Testing a local energy checked on a grid for a linear rotor in an axial field

(a) A linear rotor has H = L² + V with V = 2 cos θ, in units of its rotational constant. E₀ is its lowest energy. The ground state has no node, so work among functions of θ alone. Here ∇²ψ = ψ″ + ψ′ cot θ, with weight sin θ. With c = cos θ ∈ [−1, 1], V = 2c. Let C be the least value of Hξ/ξ at c = −1, 0 and 1, where ξ > 0 has −ξ′/ξ = (c/4 − 1/2) sin θ. Prove or refute the claim E₀ ≥ C.
(b) As in (a), with V = 4 cos θ (which becomes 4c) and −ξ′/ξ = (11c/12 − 1/2) sin θ.

Bounds are rounded outwards (lower ones down, upper ones up), and in the proof C is rounded towards E₀. Gaps and percentages come from the rounded numbers as printed.

(a) The local energy is 2c + (3c²/4 − c − 1/4) − (−c⁴/16 + c³/4 − 3c²/16 − c/4 + 1/4) = c⁴/16 − c³/4 + 15c²/16 + 5c/4 − 1/2, with the values
  c = −1: 1/16 + 1/4 + 15/16 − 5/4 − 1/2 = −1/2
  c = 0: −1/2
  c = 1: 1/16 − 1/4 + 15/16 + 5/4 − 1/2 = 3/2
so C = −1/2 = −0.5. But at c = −1/2 it is 1/256 + 1/32 + 15/64 − 5/8 − 1/2 = −219/256, which is lower, so Barta's inequality with ξ does not give C.

Take ψ = 1 − 2c/3, so that ψ′ = (2/3) sin θ. Averaging over the normalized measure, ⟨cⁿ⁺²⟩/⟨cⁿ⟩ = (n + 1)/(n + 3) and odd moments vanish, so ⟨c²⟩ = 1/3. Then
  norm = ⟨4c²/9 − 4c/3 + 1⟩ = 4/27 + 1 = 31/27
  kinetic = ⟨−4c²/9 + 4/9⟩ = −4/27 + 4/9 = 8/27
  potential = ⟨8c³/9 − 8c²/3 + 2c⟩ = −8/9
and E₀ ≤ (8/27 − 8/9)/(31/27) = −16/31 < −0.516. That is less than C, so the claim is false.

A valid lower bound. For real W(θ), integrating ‖ψ′ + Wψ‖² by parts gives H = A†A + U, with A = d/dθ + W and U = V + div W − W², where div W = W′ + W cot θ. As A†A ≥ 0, E₀ ≥ inf U, and a number lies under U if the difference can be written with no negative term. With W = (bc + a) sin θ, U = b²c⁴ + 2abc³ + (a² − b² + 3b)c² + (−2ab + 2a + 2)c − a² − b, and inf U is largest near a = −0.843 and b = −0.135. For W = (−23c/160 − 17/20) sin θ,
  div W = −69c²/160 − 17c/10 + 23/160 and W² = −529c⁴/25600 − 391c³/1600 − 17967c²/25600 + 391c/1600 + 289/400
  U = 529c⁴/25600 + 391c³/1600 + 6927c²/25600 + 89c/1600 − 463/800
  U + 47/80 = (c + 1)[(225/3584)(c + 28/75)² + c²(529c/25600 + 28839/179200)] ≥ 0
so E₀ ≥ −47/80 > −0.588.

So −0.588 ≤ E₀ ≤ −0.516, a gap of 5.0% of the zero-point energy (1.44). Numerically (uncertified) E₀ ≈ −0.5573. On the same scale the lower bound misses it by 2.1%, and the upper by 2.9%. C = −0.5 lies above the numerical E₀ by 4.0% of that scale.

(b) The local energy is 4c + (11c²/4 − c − 11/12) − (−121c⁴/144 + 11c³/12 + 85c²/144 − 11c/12 + 1/4) = 121c⁴/144 − 11c³/12 + 311c²/144 + 47c/12 − 7/6, with the values
  c = −1: 121/144 + 11/12 + 311/144 − 47/12 − 7/6 = −7/6
  c = 0: −7/6
  c = 1: 121/144 − 11/12 + 311/144 + 47/12 − 7/6 = 29/6
so C = −7/6 > −1.167. But at c = −1/2 it is 121/2304 + 11/96 + 311/576 − 47/24 − 7/6 = −619/256, which is lower, so Barta's inequality with ξ does not give C.

Take ψ = 1 − c, so that ψ′ = sin θ. Averaging over the normalized measure, ⟨cⁿ⁺²⟩/⟨cⁿ⟩ = (n + 1)/(n + 3) and odd moments vanish, so ⟨c²⟩ = 1/3. Then
  norm = ⟨c² − 2c + 1⟩ = 1/3 + 1 = 4/3
  kinetic = ⟨−c² + 1⟩ = −1/3 + 1 = 2/3
  potential = ⟨4c³ − 8c² + 4c⟩ = −8/3
and E₀ ≤ (2/3 − 8/3)/(4/3) = −3/2 = −1.5. That is less than C, so the claim is false.

A valid lower bound. With W = (bc + a) sin θ, U = b²c⁴ + 2abc³ + (a² − b² + 3b)c² + (−2ab + 2a + 4)c − a² − b, and inf U is largest near a = −1.38 and b = −0.250. For W = (−7c/30 − 41/30) sin θ,
  div W = −7c²/10 − 41c/15 + 7/30 and W² = −49c⁴/900 − 287c³/450 − 136c²/75 + 287c/450 + 1681/900
  U = 49c⁴/900 + 287c³/450 + 167c²/150 + 283c/450 − 1471/900
  U + 1681/960 = (c + 5/12)²[(c + 1)(49c/900 + 581/1080) + 1771/43200] + (1/32)(c + 7/10)² + (533/691200 − 17c/97200) ≥ 0
so E₀ ≥ −1681/960 > −1.752.

So −1.752 ≤ E₀ ≤ −1.500, a gap of 11% of the zero-point energy (2.30). Numerically (uncertified) E₀ ≈ −1.7049. On the same scale the lower bound misses it by 2.0%, and the upper by 8.9%. C ≈ −1.1667 lies above the numerical E₀ by 23% of that scale.